Ising star of seven spins with a mode that reaches three spins

With Pauli matrices X, Y, Z, and no cut-off on the quanta, whose energy is the unit,
H = h + a†a + gV(a + a†), g = 0.6,
h = Z₁ + Z₂ + Z₃ + Z₄ + Z₅ + Z₆ + Z₇ + 0.5(Z₁Z₂ + Z₁Z₃ + Z₁Z₄ + Z₁Z₅ + Z₁Z₆ + Z₁Z₇),
V = X₃ + X₅ + X₆.
Enclose the lowest energy E.

Bounds, which may include a small safety margin, are rounded outwards (lower ones down, upper ones up). Gaps come from the printed numbers.

h has the lowest level −8.000. With |A|² = A†A, dropping |a + gV|² leaves h − 0.36V² ≥ −9.399, where
V² = 3 + 2(X₃X₅ + X₃X₆ + X₅X₆).
The bound ignores the commutators
C = [h, V] = 2i(Y₃ + Y₅ + Y₆) + i(Z₁Y₃ + Z₁Y₅ + Z₁Y₆),
D = [V, C] = −4(Z₃ + Z₅ + Z₆) − 2(Z₁Z₃ + Z₁Z₅ + Z₁Z₆),
C†C = 15 + 12Z₁ + 10(Y₃Y₅ + Y₃Y₆ + Y₅Y₆) + 8(Z₁Y₃Y₅ + Z₁Y₃Y₆ + Z₁Y₅Y₆).

Eigenstates have ⟨[H, Va]⟩ = ⟨(C − V)a − gV²⟩ = 0. Adding cg times this and its adjoint turns the square into |a + g(1 − c)V − gcC|², and leaves h − g²[(1 + c²)V² − c(1 − c)D + c²C†C]. Its lowest level, a lower bound on E for any c, is at least −8.937 at c = 0.1, −8.801 at 0.15, −8.728 at 0.2, −8.748 at 0.25 and −9.352 at 0.3 (near the best of eleven values tried, 60 ms in all). For c = 0.2 the operator is
h − 0.3744V² + 0.0576D − 0.0144C†C = −1.3392 + 0.8272Z₁ + Z₂ + Z₄ + Z₇ + 0.7696(Z₃ + Z₅ + Z₆) + 0.5(Z₁Z₂ + Z₁Z₄ + Z₁Z₇) + 0.3848(Z₁Z₃ + Z₁Z₅ + Z₁Z₆) − 0.7488(X₃X₅ + X₃X₆ + X₅X₆) − 0.144(Y₃Y₅ + Y₃Y₆ + Y₅Y₆) − 0.1152(Z₁Y₃Y₅ + Z₁Y₃Y₆ + Z₁Y₅Y₆).

The adiabatic bound works with the coordinate q = (a + a†)/2 instead. The zero-point energy of an oscillator of frequency κ gives a†a ≥ (1 − κ²)q² − (1 − κ)/2, and what is left can be minimized at each q. The lowest level of h + 1.2qV is concave in q, so it lies above its chords, and its slope is at most 3.6 in size. At q = 0, ±0.4, …, ±2.4 it is at least −8.001, −8.225, −8.843, −9.738, −10.81, −11.991, −13.242. With κ = 0.15 the worst piece is −6.522 − 2.68q + 0.9775q² − 0.425, at q ≈ 1.371, so E ≥ −8.784. A finer and wider grid gives −8.768 at κ = 0.15, and a coherent state at q = 1.3 gives E ≤ −8.302.

Ritz gives −8.267 with 1 quantum, −8.375 with 2, −8.480 with 4 and −8.51791 with 8. From below, E ≥ x if every 128×128 pivot Fₙ = h + n − x − (n + 1)g²VFₙ₊₁⁻¹V is positive, where a completed square shows Fₙ ≥ n/2 for large n. With that and Ritz at 26 quanta, E is in [−8.5186545, −8.5186544] (0.6 s). Relative to the shift from h's level (≈ 0.519) the gaps are 170% (square), 40% (commutator) and 48% (adiabatic).

uncertified means | h | V² | D | C†C
lowest level at c = 0 | −7.63 | 4.91 | 16.53 | 14.25
at c = 0.2 | −7.51 | 5.22 | 16.05 | 12.90
Ritz state, with ⟨a†a⟩ ≈ 0.92 | −7.11 | 5.05 | 14.46 | 26.46

As g varies, with the lower bounds on the left:
g | square | commutator (c) | adiabatic (κ) | E | coherent state
0.15 | −8.069 | −8.031 (0.2) | −8.026 (0.95) | [−8.018, −8.017] | −7.999
0.3 | −8.288 | −8.128 (0.2) | −8.101 (0.8) | [−8.075, −8.074] | −7.999
0.45 | −8.701 | −8.323 (0.2) | −8.264 (0.5) | [−8.198, −8.197] | −7.999
0.6 | −9.399 | −8.728 (0.2) | −8.768 (0.15) | [−8.519, −8.518] | −8.302
0.9 | −12.177 | −11.622 (0.1) | −11.977 (0.05) | [−11.509, −11.508] | −11.483
1.2 | −17.190 | −16.919 (0.05) | −17.351 (0) | [−16.859, −16.858] | −16.848